Delsarte–Yudin bounds for 200 particles on the sphere S¹⁹ with the Yukawa repulsion exp(−1.2r)/r

N = 200 classical particles lie on the unit sphere in ℝ²⁰, and r is the chord between two. The energy E sums exp(−1.2r)/r over all 19900 pairs, and E₀ is its minimum.

Bounds are rounded outwards (lower ones down, upper ones up). Gaps come from the printed bounds.

Write exp(−1.2r)/r as f(t), with t = x·y = 1 − r²/2. The zonal polynomials of S¹⁹ are P₁ = t, P₂ = (20t² − 1)/19, P₃ = (22t³ − 3t)/19, P₄ = (176t⁴ − 44t² + 1)/133, … By the addition theorem, each structure factor S_k = 1 + (1/100) Σ_pairs P_k(t) is a sum of squares. For h = Σ c_k P_k,
E = 20000 c₀ − 100 h(1) + Σ_pairs (f − h) + 100 Σ_(k≥1) c_k S_k,
so E₀ ≥ 20000 c₀ − 100 h(1) if h ≤ f and c₁, c₂, … ≥ 0.

Where should h touch f? The uniform moments are ⟨t^j⟩ = 0, 1/20, 0, 3/440, … If S₁ to S_m vanished, a particle's 199 partners would have Σ t^j = 200⟨t^j⟩ − 1 = −1, 9, −1, 4/11, … up to j = m. Rule m, the Gauss or Radau quadrature for these sums, puts w partners at each root t of a polynomial. As f's derivatives are nonnegative, its Hermite interpolant there is an h ≤ f. Each has c_k ≥ 0, and proves E₀ ≥ 100 Σ w f. The last column is the rule's own 1 + Σ w P_(m+1)(t), which no real configuration can make negative. All entries are calculated from the unrounded t and w.
m | polynomial | t (w) | f(t) | lower bound | S_(m+1)
1 | 199t + 1 | −0.005 (199) | 0.1287 | 2560 | −9.5
2 | (t + 1)(99t − 4) | −1 (8.69), 0.040 (190.31) | 0.04536, 0.1369 | 2645.1 | −8.9
3 | 179t² + 19t − 8 | −0.271 (77.57), 0.165 (121.43) | 0.09257, 0.1641 | 2710.70 | 0.19
At m = 4 the rule needs w = −0.21 at t = −1. Rule 3 has S₅ = 1.4, S₆ = 1.3, S₇ = 0.86, S₈ = 0.92, S₉ = 1.0, and nothing negative up to k = 16, so by duality those degrees add nothing.

For an explicit h of degree 3, round the nodes to −0.25, −0.25, 0.15, 0.15 (doubled where h is tangent). Calculated unrounded and shown to 6 decimals, f's divided differences are
order 0: 0.094845, 0.094845, 0.160426, 0.160426
order 1: 0.10992, 0.163953, 0.242018
order 2: 0.135081, 0.195162
order 3: 0.150204
h = 0.094845 + 0.10992(t + 0.25) + 0.135081(t + 0.25)² + 0.150204(t + 0.25)²(t − 0.15)
= 0.129359 + 0.175583t + 0.187652t² + 0.150204t³
= 0.138742 + 0.196065 P₁ + 0.17827 P₂ + 0.129721 P₃.
Here f − h = (t + 0.25)²(t − 0.15)² f⁽⁴⁾(ξ)/24 ≥ 0, h(1) = 0.642798 and E₀ ≥ 2710.5.

The best of 31 numerical descents has, numerically, 200 inequivalent sites, with t from −0.504 to 0.330. Its verified energy gives 2710.70 ≤ E₀ ≤ 2713.82. Random positions average 2781.86, so the correlation energy (the amount that the upper bound saves) is 68.04. Relative to the correlation energy, the gap is 226% at degree 1, 101% at 2 and 4.6% at 3.

Of the remaining gap of 3.12, Σ (f − h) supplies 96.7% (all shares are uncertified, and from unrounded values). Here the trial's pairs are assigned to the relaxed optimum's nearest shell in t:
r | partners, relaxed | partners, trial | share of gap
1.292 | 121 | 122.74 | 58.7%
1.594 | 77.6 | 76.26 | 38.0%
The S_k supply 3.3%. Forbidding P_k at degree 3 adds the last column to the relative gap. A 0 means zero within the solvers' tolerance.
k | c_k | relaxed S_k | trial S_k | share of gap | loss
1 | 0.196 | 0 | 4.4×10⁻⁹ | under 0.1% | 1600%
2 | 0.180 | 0 | 0.00021 | 0.1% | 220%
3 | 0.130 | 0 | 0.0076 | 3.2% | 96%

No slack term can exceed the gap, so a ground state has every r ≥ 0.2 (by interval bounds on the last f − h; the trial's least is 1.157) and S₁ ≤ 3.12/(100c₁) ≤ 0.16, or |Σx| ≤ 5.7.